The order of the low levels of BHe₂⁷⁺ (line with spacings R and 3R/2, R = 0.8 bohr)

Two electrons move in the continuum around fixed nuclei: B, He(1) and He(2) lie on a line in that order, with spacings R and 3R/2, where R = 0.8. In atomic units Ĥ = h₁ + h₂ + 1/r₁₂, with h = −∇²/2 − 5/r_B − 2/r_He(1) − 2/r_He(2). Energies omit the nuclear repulsion, 10/0.8 + 4/1.2 + 10/2 ≈ 20.833. The point group is C∞v, of whose rotations about the z axis only multiples of 45° are used to sort the states. Levels are numbered 1¹Σ⁺, 2¹Σ⁺, … in each sector. How much of their order can be proved?

Bounds are rounded outwards (lower ones down, upper ones up). Gaps come from the printed numbers.

The states of h below −1.89 are counted by the eigenvalues above 1 of its Birman–Schwinger kernel. Expanding that in 1950 Sturmians, with a bound on the rest, shows that eigenvalue number 31 is at most 0.974, so there are only 30: 10×σ + 6×π + 3×δ + φ. Gaussian orbitals |i⟩ approximate those, and 4×σ + 2×π more allow for correlation. Bounds on their residuals prove h ≥ Σ eᵢ|i⟩⟨i| − 1.89(1 − P), where P projects on all 38. These are the main ones used below, with their radius about the centre of charge, their mean inverse distance from each kind of centre (which shows where they sit) and their e:

orbital | √⟨r²⟩ | ⟨1/r_B⟩ | ⟨1/r_He(1)⟩ | ⟨1/r_He(2)⟩ | e
1σ | 0.688 | 4.95 | 1.31 | 0.51 | −16.067
2σ | 0.669 | 1.44 | 2.55 | 0.84 | −8.627
1π | 1.02 | 1.36 | 1.12 | 0.55 | −6.140
3σ | 1.38 | 0.73 | 1.03 | 2.01 | −5.961
4σ | 1.4 | 1.35 | 0.77 | 0.50 | −5.340
2π | 1.4 | 0.80 | 0.87 | 0.75 | −4.108
5σ | 1.6 | 0.86 | 1.04 | 0.57 | −3.974
1δ | 1.6 | 0.73 | 0.72 | 0.49 | −3.495

Without repulsion a configuration has its bare energy, the sum of its e. A state with an electron outside P is only known to lie above −16.067 − 1.89 = −17.957, a ceiling on every bound from these orbitals. Bazley's projection restores part of the repulsion: by Cauchy–Schwarz, 1/r₁₂ is at least the operator that is (Q r₁₂ Q)⁻¹ on a set Q of configurations and 0 elsewhere, so that replacement lowers every level. Here Q holds all 1444 products, and the true Ĥ in the same space gives upper bounds (37 s). Each gap is relative to the level's distance below the one-electron ion at −16.060.

level | leading configuration (uncertified) | its bare energy | lower | upper | gap
1¹Σ⁺ | (1σ)² 98% | −16.067 − 16.067 = −32.134 | −29.479 | −29.178 | 2.3%
1³Σ⁺ | 1σ 2σ 98% | −16.067 − 8.627 = −24.694 | −23.575 | −23.550 | 0.33%
2¹Σ⁺ | 1σ 2σ 96% | −16.067 − 8.627 = −24.694 | −23.387 | −23.303 | 1.2%
2³Σ⁺ | 1σ 3σ 97% | −16.067 − 5.961 = −22.028 | −21.367 | −21.344 | 0.44%
3¹Σ⁺ | 1σ 3σ 95% | −16.067 − 5.961 = −22.028 | −21.312 | −21.267 | 0.86%
1³Π | 1σ 1π 97% | −16.067 − 6.140 = −22.207 | −21.070 | −21.035 | 0.70%
1¹Π | 1σ 1π 95% | −16.067 − 6.140 = −22.207 | −20.966 | −20.895 | 1.5%
3³Σ⁺ | 1σ 4σ 97% | −16.067 − 5.340 = −21.407 | −20.417 | −20.384 | 0.76%
4¹Σ⁺ | 1σ 4σ 94% | −16.067 − 5.340 = −21.407 | −20.298 | −20.211 | 2.1%
2³Π | 1σ 2π 95% | −16.067 − 4.108 = −20.175 | −19.456 | −19.426 | 0.89%
2¹Π | 1σ 2π 93% | −16.067 − 4.108 = −20.175 | −19.428 | −19.381 | 1.4%
4³Σ⁺ | 1σ 5σ 92% | −16.067 − 3.974 = −20.041 | −19.283 | −19.253 | 0.94%
5¹Σ⁺ | 1σ 5σ 90% | −16.067 − 3.974 = −20.041 | −19.266 | −19.224 | 1.3%
1³Δ | 1σ 1δ 97% | −16.067 − 3.495 = −19.562 | −18.909 | −18.861 | 1.7%
1¹Δ | 1σ 1δ 96% | −16.067 − 3.495 = −19.562 | −18.908 | −18.857 | 1.8%

The same calculation puts every other level at −18.758 or above, so exactly 5·1 + 3·2 + 4·3 + 3·6 = 41 states lie lower, counting each level's spin and spatial degeneracy. The proved order is 1¹Σ⁺ < 1³Σ⁺ < 2¹Σ⁺ < 2³Σ⁺ < 3¹Σ⁺ < 1³Π < 1¹Π < 3³Σ⁺ < 4¹Σ⁺ < {2³Π, 2¹Π} < {4³Σ⁺, 5¹Σ⁺} < {1³Δ, 1¹Δ}, with overlapping enclosures in braces. Repulsion puts 3¹Σ⁺ below 1¹Π, although 1σ 3σ starts 0.179 above 1σ 1π.

Separate Temple–Lehmann bounds with correlated Gaussians narrow 1¹Σ⁺ to [−29.1930842, −29.1930147], 1³Σ⁺ to [−23.552300, −23.552008], 2¹Σ⁺ to [−23.3115, −23.3096], 3¹Σ⁺ to [−21.2759, −21.2712], 1³Π to [−21.039921, −21.039004] and 4¹Σ⁺ to [−20.2355, −20.2282].

Where one configuration makes up at least half of both a triplet and a singlet of the same symmetry, the best of these enclosures test Hund's rule. The means are those of the pure configuration in each spin:

configuration | levels | ⟨r₁₂⟩ | ⟨1/r₁₂⟩ | singlet − triplet | lower level
1σ 2σ | 1³Σ⁺, 2¹Σ⁺ | 0.993, 0.926 | 1.17, 1.47 | [0.240508, 0.242700] | triplet
1σ 3σ | 2³Σ⁺, 3¹Σ⁺ | 1.79, 1.77 | 0.685, 0.756 | [0.0681, 0.0958] | triplet
1σ 1π | 1³Π, 1¹Π | 0.980, 0.917 | 1.22, 1.43 | [0.073004, 0.144921] | triplet
1σ 4σ | 3³Σ⁺, 4¹Σ⁺ | 1.14, 1.12 | 1.04, 1.27 | [0.1485, 0.1888] | triplet
1σ 2π | 2³Π, 2¹Π | 1.60, 1.59 | 0.767, 0.815 | [−0.002, 0.075] | undecided
1σ 5σ | 4³Σ⁺, 5¹Σ⁺ | 1.48, 1.47 | 0.834, 0.871 | [−0.013, 0.059] | undecided
1σ 1δ | 1³Δ, 1¹Δ | 1.60, 1.60 | 0.725, 0.732 | [−0.047, 0.052] | undecided